Is there a gap in a qutrit chain with the moves 002 ↔ 010 and 111 ↔ 112 ↔ 121?

Each site of an infinite chain has the states |0⟩, |1⟩, |2⟩, and H = Σhᵢ, where hᵢ acts on 3 consecutive sites as P₁ + P₂ + P₃, with orthogonal projectors on
P₁: 2|002⟩ − |010⟩
P₂: |111⟩ − 3|112⟩ − |121⟩
P₃: |210⟩
Bound Δ, the infimum of the positive spectrum over all finite defects and domain walls between zero-energy states.

All bounds are rounded outwards (lower ones down, upper ones up). The percentage width comes from the printed bounds.

The moves conserve the count N(1) + N(2). Up to period 3, the repeating patterns on which no term acts are 0, 2, 02, 011, 012, 022 and 122.

Upper bounds. H maps a finite defect in such patterns only to other shapes and positions of it, and any positive level among these is at least Δ. A search of thousands of defects for low levels gave these examples:
- …000 111 000…, …000 112 000… and …000 121 000… form a closed class, which stays in place. On it 11H = [[1,−3,−1], [−3,9,3], [−1,3,12]]. Here there is 1 zero mode, and the next level is (11 − √11)/11 ≤ 0.6985.
- …000 21 000…, …000 101 000…, …000 1002 000… and …000 202 000… form a closed class, which stays in place. On it 5H = [[9,−2,0,0], [−2,2,−2,0], [0,−2,5,−2], [0,0,−2,4]]. Here the lowest level is at most 0.07844, a root of 125x⁴ − 500x³ + 625x² − 250x + 16.
- …000 1111111 000… belongs to a closed class of 48 shapes, which stays in place. Here there are 5 zero modes, and the next level is at most 0.02020.

On 4 sites, h₁+h₂ splits the strings on which it acts into connected classes:
0002 0010 (and 5 more with this spectrum): [[4,−2], [−2,1]]/5, eigenvalues 0, 1
0111 0112 0121 (and 1 more with this spectrum): [[1,−3,−1], [−3,9,3], [−1,3,1]]/11, eigenvalues 0 (×2), 1
0210 (and 4 more with this spectrum): 1
1110 1120 1210: [[1,−3,−1], [−3,9,3], [−1,3,12]]/11, characteristic polynomial x(11x² − 22x + 10), eigenvalues 0, (11 − √11)/11, (11 + √11)/11
1111 1112 1121 1122 1211 1212: [[2,−3,−4,0,−1,0], [−3,10,3,−3,0,−1], [−4,3,10,0,3,0], [0,−3,0,9,0,3], [−1,0,3,0,1,0], [0,−1,0,3,0,1]]/11, eigenvalues 0 (×3), 6/11, 1, 16/11

On 5 sites, h₁+h₂+h₃ has these lowest classes:
00002 00010 (and 22 more with this spectrum): [[4,−2], [−2,1]]/5, eigenvalues 0, 1
00111 00112 00121 (and 4 more with this spectrum): [[1,−3,−1], [−3,9,3], [−1,3,1]]/11, eigenvalues 0 (×2), 1
00202 00210 01002 01010: [[4,0,−2,0], [0,9,0,−2], [−2,0,5,−2], [0,−2,−2,2]]/5, characteristic polynomial 125x⁴ − 500x³ + 625x² − 250x + 16, eigenvalues 0.0784, 0.612, 1.39, 1.92
01110 01120 01210 (and 4 more with this spectrum): [[1,−3,−1], [−3,9,3], [−1,3,12]]/11, characteristic polynomial x(11x² − 22x + 10), eigenvalues 0, (11 − √11)/11, (11 + √11)/11
01111 01112 01121 01122 01211 01212 (and 1 more with this spectrum): [[2,−3,−4,0,−1,0], [−3,10,3,−3,0,−1], [−4,3,10,0,3,0], [0,−3,0,9,0,3], [−1,0,3,0,1,0], [0,−1,0,3,0,1]]/11, eigenvalues 0 (×3), 6/11, 1, 16/11
11110 11120 11210 11220 12110 12120: [[2,−3,−4,0,−1,0], [−3,10,3,−3,0,−1], [−4,3,21,0,3,0], [0,−3,0,9,0,3], [−1,0,3,0,1,0], [0,−1,0,3,0,1]]/11, characteristic polynomial x²(1331x⁴ − 5324x³ + 6501x² − 2618x + 191), eigenvalues 0 (×2), 0.0927, 0.629, 1.16, 2.12
the 12 strings connected to 11111: eigenvalues 0 (×4), 0.434, 0.493, 0.645, 1 (×2), …

Lower bounds. Let εₘ be the least nonzero level of m consecutive terms with open ends. Terms more than 2 apart commute, so their products are ≥ 0, and ‖h‖ ≤ 1. Squaring the block and adding its translates, as Knabe did, then gives Δ ≥ (mεₘ − 2²)/(m − 2), which no length below makes positive. More flexibly, a semidefinite program makes Σᵢⱼhᵢhⱼ/(m − |i − j|) − γΣhᵢ/m + Y⊗1 − 1⊗Y ≥ 0 on the block, where Y acts on the excited states of m − 1 terms, within each class of strings that they connect. Over all translates Y cancels and only distant products are missing, so H² ≥ γH and Δ ≥ γ.
m | largest matrix | εₘ ≥ | in the class of | unknowns in Y | γ | seconds
3 | 12 | 0.0784 | 00202 | 22 | fails (≈ −0.23) | 0.05
4 | 24 | 0.0233 | 111110 | 132 | fails (≈ −0.23) | 0.1
5 | 48 | 0.0222 | 1111110 | 691 | 0.0142 | 3
6 | 96 | 0.0201 | 11111110 | 3391 | 0.01922 | 22

What mattered at m = 5. Each version of that inequality is limited by a worst block state (uncertified), whose products at distance 0, 1, … add up to about the best γ, in units of its energy. With Y = 0 it has 3, 33, 21, 26, 17% of its energy on successive terms (averaged over degenerate states), whereas Y forces equal shares.
version | % of its energy in the leading parts of h | products by distance | γ
Y = 0 | P₂: 56, P₃: 44 | 1.000, −0.174, −1.399, 0.025, ≈0 | none
no products beyond distance 2 | P₂: 68, P₃: 32 | 1.000, −0.203, −0.853 | none
full | P₂: 63, P₃: 37 | 1.0000, −0.1988, −0.8081, 0.0181, 0.0030 | 0.0142

So 0.01922 ≤ Δ ≤ 0.02020, a width of 4.9% of the upper bound.